Eight particles with a Gaussian well: the lowest level of each permutation symmetry

Eight particles of equal mass move in the three-dimensional continuum at zero total momentum, with H = Σpᵢ²/2m + Σv(rᵢⱼ) over 28 pairs and v(r) = −8 exp(−r²). Units are ħ = m = 1. Functions of their positions are sorted by Young diagrams, from the symmetric [8] to the antisymmetric [1,1,1,1,1,1,1,1]. Bound the bottom E of the spectrum for each diagram with at most four rows. Which orderings follow?

Bounds and ranges are rounded outwards (lower ends down, upper ends up). Gaps come from the printed numbers.

Pairs. At zero total momentum H is the sum over pairs of ap² + v with a = 2/8 (Hall–Post), so an even pair is above that operator's lowest even level, and an odd pair above its lowest odd one (0 if there is none). These are at least −4.246 and −2.120. On average, even pairs outnumber odd ones by the diagram's content, Σ(column − row).
Stars. H is also half the sum, over each choice of a central particle, of the others moving independently around it in ap² + v with a = 1/7 (Lévy-Leblond). They must fill its levels as if each column of the diagram were one kind of fermion. Let Fₙ be the sum of the lowest n states; labels such as 1p count the levels within a partial wave. A column of length n then contributes [(8 − n)Fₙ + nFₙ₋₁]/2. The lowest states are at or above −5.069 (1s) and −3.319 (1p ×3).
diagram | content | even, odd pairs | pairs: E ≥
[8] | 28 | 28, 0 | −118.9
[7,1] | 20 | 24, 4 | −110.4
[6,2] | 14 | 21, 7 | −104.1
[6,1,1] | 12 | 20, 8 | −101.9
[5,3] | 10 | 19, 9 | −99.8
[5,2,1] | 7 | 17.5, 10.5 | −96.6
[5,1,1,1] | 4 | 16, 12 | −93.4
[4,4] | 8 | 18, 10 | −97.7
[4,3,1] | 4 | 16, 12 | −93.4
[4,2,2] | 2 | 15, 13 | −91.3
[4,2,1,1] | 0 | 14, 14 | −89.2
[3,3,2] | 0 | 14, 14 | −89.2
[3,3,1,1] | −2 | 13, 15 | −87.0
[3,2,2,1] | −4 | 12, 16 | −84.9
[2,2,2,2] | −8 | 10, 18 | −80.7
Stars beat pairs for none of these; for [2,2,2,2] they give 4 F₄ + 4 F₃ ≥ −107.0.

Upper bounds come from one determinant for each column, a product that has exactly that symmetry because the columns fill nested sets of oscillator orbitals, the lowest being exp(−r²/2s), filled in the order x, y, z, xx, xy, xz, yy, …. With Q quanta, their internal kinetic energy is (Q + 10.5)/2s, and their potential energy is a sum of Talmi integrals Iₖ, the means of v in the densities r²ᵏ exp(−r²/2s). As v is concave in r², any tangent α + λr² lies above it, and that solvable problem bounds E from the same side (envelope theory). The gap to the best lower bound is relative to the size of the lower bound.
diagram | Q | ⟨V⟩ | s | E ≤ | envelope: E ≤ | gap
[8] | 0 | 28I₀ | 0.114 | −118.5 | −113.4 | 0.34%
[7,1] | 1 | 24I₀ + 4I₁ | 0.118 | −109.8 | −103.8 | 0.54%
[6,2] | 2 | (83/4)I₀ + (13/2)I₁ + (3/4)I₂ | 0.121 | −101.3 | −94.4 | 2.7%
[6,1,1] | 2 | 20I₀ + 8I₁ | 0.121 | −101.1 | −94.4 | 0.79%
[5,3] | 3 | (73/4)I₀ + (15/2)I₁ + (9/4)I₂ | 0.125 | −93.0 | −85.1 | 6.8%
[5,2,1] | 3 | 17I₀ + 10I₁ + I₂ | 0.124 | −92.7 | −85.1 | 4.0%
[5,1,1,1] | 3 | 16I₀ + 12I₁ | 0.123 | −92.5 | −85.1 | 0.96%
[4,4] | 4 | (33/2)I₀ + 7I₁ + (9/2)I₂ | 0.128 | −85.0 | −76.1 | 13%
[4,3,1] | 4 | (59/4)I₀ + (21/2)I₁ + (11/4)I₂ | 0.128 | −84.6 | −76.1 | 9.4%
[4,2,2] | 4 | 14I₀ + 12I₁ + 2I₂ | 0.127 | −84.4 | −76.1 | 7.6%
[4,2,1,1] | 4 | (53/4)I₀ + (27/2)I₁ + (5/4)I₂ | 0.127 | −84.2 | −76.1 | 5.6%
[3,3,2] | 5 | 12I₀ + 12I₁ + 4I₂ | 0.131 | −76.3 | −67.2 | 14%
[3,3,1,1] | 5 | (45/4)I₀ + (27/2)I₁ + (13/4)I₂ | 0.13 | −76.2 | −67.2 | 12%
[3,2,2,1] | 5 | (21/2)I₀ + 15I₁ + (5/2)I₂ | 0.13 | −76.0 | −67.2 | 10%
[2,2,2,2] | 6 | (31/4)I₀ + (33/2)I₁ + (15/4)I₂ | 0.133 | −67.8 | −58.5 | 16%

What follows. The bounds order 72 of the 105 pairs of diagrams, through chains of these steps: [8] is below [7,1]; [7,1] is below [6,2] and [6,1,1]; [6,2] and [6,1,1] are below [5,3], [5,2,1], [5,1,1,1], [4,4] and [4,3,1]; [5,3], [5,2,1] and [5,1,1,1] are below [4,2,2], [4,2,1,1], [3,3,2], [3,3,1,1] and [3,2,2,1]; [4,4] is below [3,2,2,1] and [2,2,2,2]; [4,3,1], [4,2,2] and [4,2,1,1] are below [2,2,2,2]. Among them are [6,1,1] < [5,3], [6,1,1] < [4,4] and [5,1,1,1] < [4,2,2], where neither diagram comes from the other by moving boxes downwards. The step from [8] to [7,1] costs between 8.1 and 9.1.